Quantum bond vibrations in a C₃₀H₁₈ skeleton with seven six-membered rings

In a Su–Schrieffer–Heeger model without Coulomb terms, 30 π electrons in all, each of spin ½, move on 30 carbon atoms, bonded along 1–2–3–4–5–6–7–8–9–10–11–6, 1–30–29–28–3, 7–28, 8–15–16–17–18–19–14–15, 9–12–13–14, 17–23–22–21–20–18, 20–27–26–25–24–21. The one-electron matrix h has −t on each of the 36 bonds, and each t is the coordinate of its own untruncated oscillator, with the potential (t − 1)²/κ and the quantum ω. In units of an unstrained bond's hopping, κ = 0.6 and ω = 0.1. Enclose the ground energy E, counted from the free oscillators' zero-point energy.

Bounds are rounded outwards (lower ones down, upper ones up), and both terms of a bond's energy are rounded so as to lower it. The tables' gaps come from the printed numbers.

At t = 1, det(x + h) = (x − 1)(x + 1)(x²⁸ − 35x²⁶ + 541x²⁴ − 4883x²² + 28677x²⁰ − 115582x¹⁸ + 328553x¹⁶ − 666273x¹⁴ + 963429x¹² − 982042x¹⁰ + 689227x⁸ − 320235x⁶ + 92360x⁴ − 14685x² + 961). The occupied Hückel levels are −2.577, −2.420, −2.191, −1.931, −1.727, −1.539, −1.461, −1.364, −1.242, −1.175, −1.000, −0.816, −0.666, −0.629, −0.444, which before rounding give −42.366. A Lewis structure that doubles 1–30, 2–3, 4–5, 6–11, 7–8, 9–10, 12–13, 14–19, 15–16, 17–18, 20–27, 21–24, 22–23, 25–26, 28–29, at t = 1.6, gives E ≤ −15·2.6 = −39.

At any geometry the electrons' energy is at least −tr|X|, with X = h − μ, and tr|X| ≤ tr(A + XA⁻¹X)/2 for every matrix A > 0. That is quadratic in the t's, so H lies above a set of softened harmonic oscillators. For μ = 0 and a diagonal A, each atom adds −A/2. A bond gains −ct², with c the mean of 1/A on its two atoms, and its ground energy is −c/(1 − κc) + (ω/2)(√(1 − κc) − 1).
A = 2.2, as in McClelland's bound, gives E ≥ −30·1.1 − 36(0.625 + 0.0074) = −55.7664. Better, take A = 2 on the 18 atoms with two bonds and 2.4 on the twelve atoms with three bonds:
ten bonds of type 2–2: c = 1/2, 1 − κc = 7/10, energy −0.7143 − 0.0082
16 bonds of type 2–3: c = 11/24, 1 − κc = 29/40, energy −0.6322 − 0.0075
ten bonds of type 3–3: c = 5/12, 1 − κc = 3/4, energy −0.5556 − 0.0067
So E ≥ −(18·2 + 12·2.4)/2 − 10·0.7225 − 16·0.6397 − 10·0.5623 = −55.4832.

From above, relaxing the bonds to t = 1 + κp, with p the bond order, moves the levels to −3.43, −3.24, −2.96, −2.63, −2.36, −2.11, −1.98, −1.86, −1.69, −1.56, −1.36, −1.16, −0.97, −0.89, −0.68, at an elastic cost of 7.713. From the unrounded levels, that determinant gives E ≤ −50.050, and mixing in states with one phonon and one electron–hole pair gives E ≤ −50.149 (80 ms). The unrounded levels' HOMO–LUMO gap goes from 0.889 to 1.355. The tables give upper minus lower bound relative to the upper bound's gain over Hückel, here 7.783. The choice A = |X|, with μ at the Fermi level, makes the inequality exact at one geometry. At the relaxed one its diagonal is 1.86, 1.80, 2.13, 1.80, 1.80, 2.12, 2.06, 2.05, 2.12, 1.80, 1.80, 1.80, 1.79, 2.13, 2.11, 1.72, 2.13, 2.10, 1.73, 2.10, 2.13, 1.79, 1.80, 1.80, 1.86, 1.85, 1.81, 2.11, 1.81, 1.85. The first two rows are worked above, and each later bound is a separate certificate with a full matrix A.
A | E ≥ | gap
a number | −55.7664 | 72%
by number of bonds | −55.4832 | 69%
|X| with every t ≈ 1.35 | −50.571 | 5.4%
|X| at the relaxed geometry | −50.440 | 3.7%
optimized (30 ms) | −50.437 | 3.7%

At the relaxed geometry the comparison potential touches the true one and is convex, so for classical nuclei that geometry is the global minimum (to 10⁻⁶ in energy). The optimized A leaves frequencies of 0.70 to 0.87 times ω. Against the determinant it loses 0.387, 0.85% of that in the potential's minimum and 99.15% in zero-point energy, while the phonon admixture gains 0.099. Uncertified:
bonds | Hückel p | relaxed t | mean t in the lower bound
1–2, 29–30 | 0.71 | 1.43 | 1.43
1–30 | 0.62 | 1.36 | 1.36
2–3 | 0.57 | 1.34 | 1.34
3–4, 9–12 | 0.51 | 1.29 | 1.29
3–28 | 0.54 | 1.34 | 1.33
4–5 | 0.76 | 1.48 | 1.47
5–6 | 0.52 | 1.29 | 1.29
6–7 | 0.56 | 1.35 | 1.35
6–11 | 0.54 | 1.32 | 1.31
7–8 | 0.53 | 1.31 | 1.31
7–28 | 0.48 | 1.27 | 1.27
8–9 | 0.56 | 1.36 | 1.35
8–15 | 0.47 | 1.27 | 1.27
9–10 | 0.54 | 1.32 | 1.32
10–11 | 0.74 | 1.46 | 1.45
12–13 | 0.77 | 1.48 | 1.47
13–14 | 0.51 | 1.28 | 1.29
14–15, 17–18 | 0.51 | 1.31 | 1.31
14–19 | 0.60 | 1.37 | 1.36
15–16 | 0.62 | 1.38 | 1.37
16–17 | 0.61 | 1.38 | 1.37
17–23 | 0.50 | 1.28 | 1.28
18–19 | 0.63 | 1.39 | 1.38
18–20 | 0.45 | 1.25 | 1.25
20–21 | 0.54 | 1.34 | 1.34
20–27 | 0.60 | 1.36 | 1.35
21–22 | 0.50 | 1.27 | 1.28
21–24 | 0.58 | 1.35 | 1.35
22–23 | 0.78 | 1.49 | 1.48
24–25 | 0.70 | 1.43 | 1.42
25–26 | 0.63 | 1.37 | 1.37
26–27 | 0.70 | 1.42 | 1.42
28–29 | 0.58 | 1.35 | 1.34

one change | range of relaxed t | E ≥, relaxed A | E ≥, optimized A | E ≤ | gap
ω = 0.03 | as above | −50.168 | −50.167 | −50.081 | 1.1%
ω = 0.3 | as above | −51.218 | −51.189 | −50.318 | 11%
ω = 0.5 | as above | −51.997 | −51.920 | −50.458 | 18%
ω = 1 | as above | −53.942 | −53.667 | −50.735 | 35%
κ = 0.1 | 1.04 to 1.08 | −43.720 | −43.720 | −43.664 | 4.3%
κ = 0.2 | 1.09 to 1.16 | −45.070 | −45.069 | −44.962 | 4.1%
κ = 0.3 | 1.13 to 1.24 | −46.416 | −46.415 | −46.258 | 4.0%
κ = 1.2 | 1.47 to 2.02 | −58.457 | −58.449 | −57.949 | 3.2%
κ = 1.5 | 1.56 to 2.29 | −62.464 | −62.454 | −61.863 | 3.0%